Rydberg blockade on a 15-site patch of the triangular lattice, at detuning Δ = −1

15 atoms sit on a triangular grid of spacing 1 (dots are empty):
 .   .   1   .   .
   .   2   3   .
 4   5   6   7   8
   9  10  11  12
 .  13  14  15   .
A radius of 1.3 blockades 30 pairs. No such pair may be doubly excited. In units of half the Rabi frequency, H = −Σ σˣᵢ − Δk on the allowed configurations, where k counts excited atoms and Δ = −1. Bound the lowest energy E₀.

Bounds, including those on Hψ/ψ, ⟨k⟩ and the cliques' levels, are rounded outwards (lower ones down, upper ones up). Widths come from the printed bounds.

Keeping the blockade only inside the cliques {1,2,3}, {4,5,9}, {6,10,11}, {7,8,12}, {13}, {14,15} enlarges the space, which can only lower the energy. Each clique is then a superatom whose drive grows as √size, with lowest level −(−1 + √(1 + 4×3))/2 > −1.303, −(−1 + √(1 + 4×2))/2 = −1 and −(−1 + √(1 + 4×1))/2 > −0.619, so E₀ ≥ −4×1.303 − 1 − 0.619 = −6.831.

Off-diagonal elements are ≤ 0, so E₀ ≥ min Hψ/ψ for any ψ > 0 (Barta). The N(k) configurations with k excitations leave at most F(k) atoms free to be excited. Take ψ = 0.46ᵏ. Then Hψ/ψ (last column) is lowest for an excited set that leaves the most free:
k | N | such a set | its free atoms | F | −k/0.46 + k − 0.46F ≥
0 | 1 | {} | {1…15} | 15 | −6.9
1 | 15 | {1} | {4…15} | 12 | −6.7
2 | 75 | {1,4} | {6,7,8,10…15} | 9 | −6.49
3 | 153 | {1,4,8} | {6,10,11,13,14,15} | 6 | −6.29
4 | 122 | {4,8,13,15} | {1,2,3,6} | 4 | −6.54
5 | 29 | {1,4,6,8,13} | {15} | 1 | −6.33
6 | 1 | {1,4,6,8,13,15} | {} | 0 | −7.05
So this ψ gives E₀ ≥ −7.05. From above, ψ = 0.4ᵏ weights the rows by N×0.16ᵏ, mostly k = 0 (16.6%), k = 1 (39.8%), k = 2 (31.8%), k = 3 (10.4%) and k = 4 (1.3%). The unrounded weights give ⟨k⟩ ≥ 1.402, so E₀ ≤ −(−1 + 2/0.4)⟨k⟩ ≤ −5.60.

Now let ψ be any function of k. Barta gives E₀ ≥ −6.55 if every ratio r(k) = ψ(k+1)/ψ(k) has F(k)r(k) ≤ 6.55 + k − k/r(k−1). Rounding each down:
  r(0) = 6.55/15 → 0.436
  r(1) = (6.55 + 1 − 1/0.436)/12 → 0.438
  r(2) = (6.55 + 2 − 2/0.438)/9 → 0.442
  r(3) = (6.55 + 3 − 3/0.442)/6 → 0.46
  r(4) = (6.55 + 4 − 4/0.46)/4 → 0.463
  r(5) = (6.55 + 5 − 5/0.463)/1 → 0.75
and finally 6.55 + 6 − 6/0.75 ≈ 4.6 ≥ 0. This is a tridiagonal eigenproblem with squared off-diagonals (k+1)F(k) = 15, 24, 27, 24, 20, 6. Rayleigh's upper bound replaces F(k) by its mean (k+1)N(k+1)/N(k), giving 15, 2²×75/15 ≈ 20.0, 3²×153/75 ≈ 18.4, 4²×122/153 ≈ 12.8, 5²×29/122 ≈ 5.94, 6²×1/29 ≈ 1.24.

Or each excited atom brings its own factor:
atoms | neighbours | factor | true occupation ≈
1 | 1: {2,3} | 0.48 | 0.15
4, 8 | 4: {5,9} | 0.48 | 0.17
13, 15 | 13: {9,10,14} | 0.48 | 0.13
2, 3 | 2: {1,3,5,6} | 0.41 | 0.08
9, 12 | 9: {4,5,10,13} | 0.41 | 0.07
14 | 14: {10,11,13,15} | 0.41 | 0.08
5, 7 | 5: {2,4,6,9,10} | 0.41 | 0.07
6 | 6: {2,3,5,7,10,11} | 0.48 | 0.07
10, 11 | 10: {5,6,9,11,13,14} | 0.41 | 0.06
Of the 396 configurations, none is worse than the first of these three:
  none excited, all free: −6×0.48 − 9×0.41 ≥ −6.570
  {1,4,6,8,13,15} excited, none free: 6 − 6/0.48 ≥ −6.500
  {3,5,8,11,13} excited, none free: 5 − 3/0.41 − 2/0.48 ≥ −6.484
So E₀ ≥ −6.570, against −7.05 with one factor.

Barta's and Rayleigh's bounds, each optimized separately, with parameters counted after symmetry and widths relative to the 5.6928 that driving provably gains:
  ψ(k), from the two tridiagonal eigenvalues (6 parameters): [−6.5435, −5.6164], 16%
  a factor per excited atom (9 parameters): [−6.5396, −5.6838], 15%
  × a function of k (14 parameters): [−5.9945, −5.6863], 5.4%
  × a factor per free atom (21 parameters, 0.1 s): [−5.7342, −5.6926], 0.73%
  × pair factors at distance 2 in the blockade graph (38 parameters, 0.1 s): [−5.7169, −5.6926], 0.43%
  eigenvector (all 396 configurations): [−5.6929, −5.6928]

Elsewhere ψ(k) gives [−3.23, −3.02] at Δ = −4, [−8.80, −7.28] at Δ = 0, [−15.91, −13.27] at Δ = 2 and [−120.31, −120.06] at Δ = 20. For large Δ the ends approach −6Δ − 6/Δ and −6Δ − 1.24/Δ.